Cluster expansion of a lattice gas on the honeycomb bilayer: how to share the energy among clusters

The infinite honeycomb bilayer consists of the integer points (x, y, z) with z = 0 or 1 and x − y not divisible by 3, with metric R² = x² + xy + y² + z². Each site has an occupation n = 0 or 1, and H = Σ V nᵢnⱼ + Σ W nᵢnⱼnₖ − Σ μ nᵢ, counting each pair once, with couplings labelled by symmetry class. W acts on every image of the right triangle (1,0,0), (0,1,0), (1,0,1) (3 per site).

class | R² | example | pairs per site
1 | 1 | (1,0,0) to (0,1,0), Δz = 0 | 3/2
1′ | 1 | (1,0,0) to (1,0,1), Δz = ±1 | 1/2
2 | 2 | (0,1,0) to (1,0,1) | 3/2

Bound the ground-state energy per site, E₀, for (V₁, V₁′, V₂, W, μ) = (5, 2, 1, 1, 5), (3, 2, 2, 1, 19) and (8, 8, 2, 1, 18).

With spatial averages θ = ⟨n⟩, P = ⟨nᵢnⱼ⟩ and T = ⟨nᵢnⱼnₖ⟩, the energy per site is E = (3/2)V₁P₁ + (1/2)V₁′P₁′ + (3/2)V₂P₂ + 3WT − μθ. If a cluster's energy ε averages to E over its symmetry images, then E₀ ≥ min ε. Equal shares divide each coefficient by the number of such terms in the cluster. Optimized shares, from a linear program, move weight between terms that are congruent under the lattice's symmetries. Consistent marginals also allow differences of congruent products that are not in H, which average to zero too. Every bound is checked exactly on all states. The clusters need not be nested, and a site's letter also stands for its value.

sites | cluster | terms in θ, P₁, P₁′, P₂, T | states up to symmetry
4 | a (1,0,0), b (0,1,0), c (1,0,1), d (0,1,1) | 4, 2, 2, 2, 4 | 7
8 | a (1,−1,0), b (1,0,0), c (2,0,0), d (0,1,0), e (1,−1,1), f (1,0,1), g (2,0,1), k (0,1,1) | 8, 6, 4, 6, 12 | 46
12 | a (1,0,0), b (2,0,0), c (0,1,0), d (2,1,0), e (0,2,0), f (1,2,0), g (1,0,1), k (2,0,1), l (0,1,1), m (2,1,1), o (0,2,1), p (1,2,1) | 12, 12, 6, 12, 24 | 237

The 4-site cluster can be checked by hand. The table below lists its states up to symmetry, with their sums of the terms in θ, P₁, P₁′, P₂, T, and their energies.
For (5, 2, 1, 1, 5), equal shares for (θ, P₁, P₁′, P₂, T) are (−5/4, 15/4, 1/2, 3/4, 3/4), which gives ε₁ ≥ −2.
For (3, 2, 2, 1, 19), equal shares are (−19/4, 9/4, 1/2, 3/2, 3/4), which gives ε₂ ≥ −37/4.
For (8, 8, 2, 1, 18), equal shares are (−9/2, 6, 2, 3/2, 3/4), which gives ε₃ ≥ −15/2.

abcd | sums of its terms | 4ε₁ | 4ε₂ | 4ε₃
0000 | 0, 0, 0, 0, 0 | 0 | 0 | 0
0001 | 1, 0, 0, 0, 0 | −5 | −19 | −18
0011 | 2, 1, 0, 0, 0 | 5 | −29 | −12
0101 | 2, 0, 1, 0, 0 | −8 | −36 | −28
0110 | 2, 0, 0, 1, 0 | −7 | −32 | −30
0111 | 3, 1, 1, 1, 1 | 8 | −37 | −13
1111 | 4, 2, 2, 2, 4 | 32 | −30 | 16

For (5, 2, 1, 1, 5), take particles only where x − y ≡ 2 mod 3 (4-site cell). Its moments (θ, P₁, P₁′, P₂, T) are (1/2, 0, 1/2, 0, 0), so E₀ ≤ −2. The table gives a lowest state of each cluster under equal shares, and its lower bounds. Gaps, in brackets, are relative to the ordering energy (a uniformly random configuration’s energy minus this one’s), 3/8 + 2 = 19/8. Consistent marginals gain nothing over optimized shares on these clusters. An entry “same” repeats the bound to its left.

sites | lowest state | equal | optimized
4 | 0101 | −2 | same
8 | 10111011 | −3 (42%) | −2
12 | 011001011001 | −2 | same

So E₀ = −2. On 8 sites equal shares pick 10111011, which, averaged over the cluster's symmetries, gives ⟨b⟩ = 0 but ⟨a⟩ = 1, although these are congruent.

For (3, 2, 2, 1, 19), take vacancies only where x − y + z ≡ 1 mod 3 (4-site cell). Its moments are (3/4, 1/2, 1/2, 1/2, 1/4), so E₀ ≤ −37/4. Gaps, in brackets, are relative to the ordering energy, −7 + 37/4 = 9/4. Consistent marginals gain nothing over optimized shares on these clusters.

sites | lowest state | equal | optimized
4 | 0111 | −37/4 | same
8 | 10111011 | −27/2 (189%) | −37/4
12 | 011001111111 | −37/4 | same

So E₀ = −37/4.

For (8, 8, 2, 1, 18), take particles only where x − y + z ≡ 2 mod 3 (4-site cell). Its moments are (1/2, 0, 0, 1/2, 0), so E₀ ≤ −15/2. Gaps, in brackets, are relative to the ordering energy, −31/8 + 15/2 = 29/8. Consistent marginals gain nothing over optimized shares on these clusters.

sites | lowest state | equal | optimized
4 | 0110 | −15/2 | same
8 | 10111011 | −21/2 (83%) | −15/2
12 | 011001100110 | −15/2 | same

So E₀ = −15/2.

The linear programs for the two largest clusters took 0.07 s on 8 sites and 0.09 s on 12 sites.